A Landau-level droplet of six spin-polarized fermions at L = 33 with inverse-square repulsion: bounds from smaller clusters

Six spin-polarized fermions in the plane are restricted to one Landau level, with orbitals of angular momentum 0, 1, 2, … and total angular momentum L = 33, which leaves 199 states. A pair of relative angular momentum m (odd) has the energy V_m = 1/m, which is 1/r² in the lowest level, scaled. Bound the least interaction energy E.

Bounds are rounded outwards (lower ones down, upper ones up), the certificate's constant down, and the first term of each S(x) up. Gaps come from the printed numbers.

The energy is Σ V_m n_m, where n_m ≥ 0 is the mean number of pairs with that m, so conditions on the n_m bound it from below. The m of the 15 pairs sum to 6/2 times the part of L that isn't in the centre of mass, so Σ m n_m ≤ 6·33/2 = 99, a mean m ≤ 33/5. The optimum, on the convex hull of V_m, is n₅ = 3 and n₇ = 12, with V₅ = 0.2 and V₇ = 1/7, so E ≥ 3·0.2 + 12·(1/7) → 2.31.

The guiding-centre structure factor at wave number √x is a mean square. Averaged over directions, that says S(x) = 3 exp(x/2) + Σ n_m L_m(x) ≥ 0, with Laguerre's L_m. With the first term rounded up, that optimum has S(0.5) ≈ 3.86 + 3·(−0.446) + 12·(−0.518) ≈ −3.7. Imposing it at 19 points up to x = 5 gives 3.18, at n₃ ≈ 5.85, n₅ ≈ 3.97, n₁₁ ≈ 2.86 and n₁₃ ≈ 2.32 (rounded afterwards). The rounded certificate is V_m ≥ 0.4982 − 0.0326 m + 0.0785 L_m(0.5) + 0.188 L_m(0.6) for m = 1, 3, …, 33, so E ≥ 15·0.4982 − 0.0326·99 − 0.0785·3.86 − 0.188·4.05 ≥ 3.18.

Clusters give another bound. Let e_k(M) be the least energy of k particles with angular momentum M. Any k of the six have the same energy per pair as the whole, and a mean internal M ≤ 33(k − 1)/5, so the lower convex hull of e_k over all M ≤ 33 bounds that energy. Only M near the mean are listed, but the hull also takes in the others, bounded by diagonalization or by the hull for k − 1.
k = 3, mean M ≤ 66/5: for M = 9 to 18, e₃ ≥ 0.7543, 0.7543, 0.7236, 0.55, 0.55, 0.5452, 0.4305, 0.4305, 0.4269, 0.3541. The hull rests on M = 12 and 15, so E ≥ (15/3)·[(3/5)·0.55 + (2/5)·0.4305] ≥ 2.51.
k = 4, mean M ≤ 99/5: for M = 15 to 24, e₄ ≥ 1.817, 1.7725, 1.7541, 1.2795, 1.2795, 1.2419, 1.1829, 1.026, 1.026, 1.0003. The hull rests on M = 18 and 22, so E ≥ (15/6)·[(11/20)·1.2795 + (9/20)·1.026] ≥ 2.91.
k = 5, mean M ≤ 132/5: for M = 22 to 31, e₅ ≥ 2.9873, 2.9873, 2.9278, 2.4497, 2.4497, 2.3918, 2.3442, 2.2767, 1.886, 1.886. The hull rests on M = 25 and 30, so E ≥ (15/10)·[(18/25)·2.4497 + (7/25)·1.886] ≥ 3.43.

From above, the best single configuration, in the orbitals 3, 4, 5, 6, 7, 8, has n₁, n₃, …, n₁₅ ≈ 2.72, 2.23, 1.95, 2.37, 2.45, 1.87, 1.02, 0.39 and, from all its unrounded n_m, E ≤ 4.74. Diagonalization gives 1.26, 4.96, 2.05, 1.51, 1.63, 1.46, 1.03, 0.61 and E ≤ 4.01.
bound | largest matrix | E ≥ | gap/4.01 | time
pairs | 1 | 2.31 | 42% | –
pairs and S(x) | 1 | 3.18 | 21% | 10 ms
k = 3 | 27 | 2.51 | 37% | 20 ms
k = 4 | 120 | 2.91 | 27% | 30 ms
k = 5 | 291 | 3.43 | 14% | 90 ms

For L = 30 to 35, the best of these methods, rerun at each L, put E in [3.93, 4.37], [3.72, 4.37], [3.57, 4.37], [3.43, 4.01], [3.30, 4.01], [3.16, 3.61].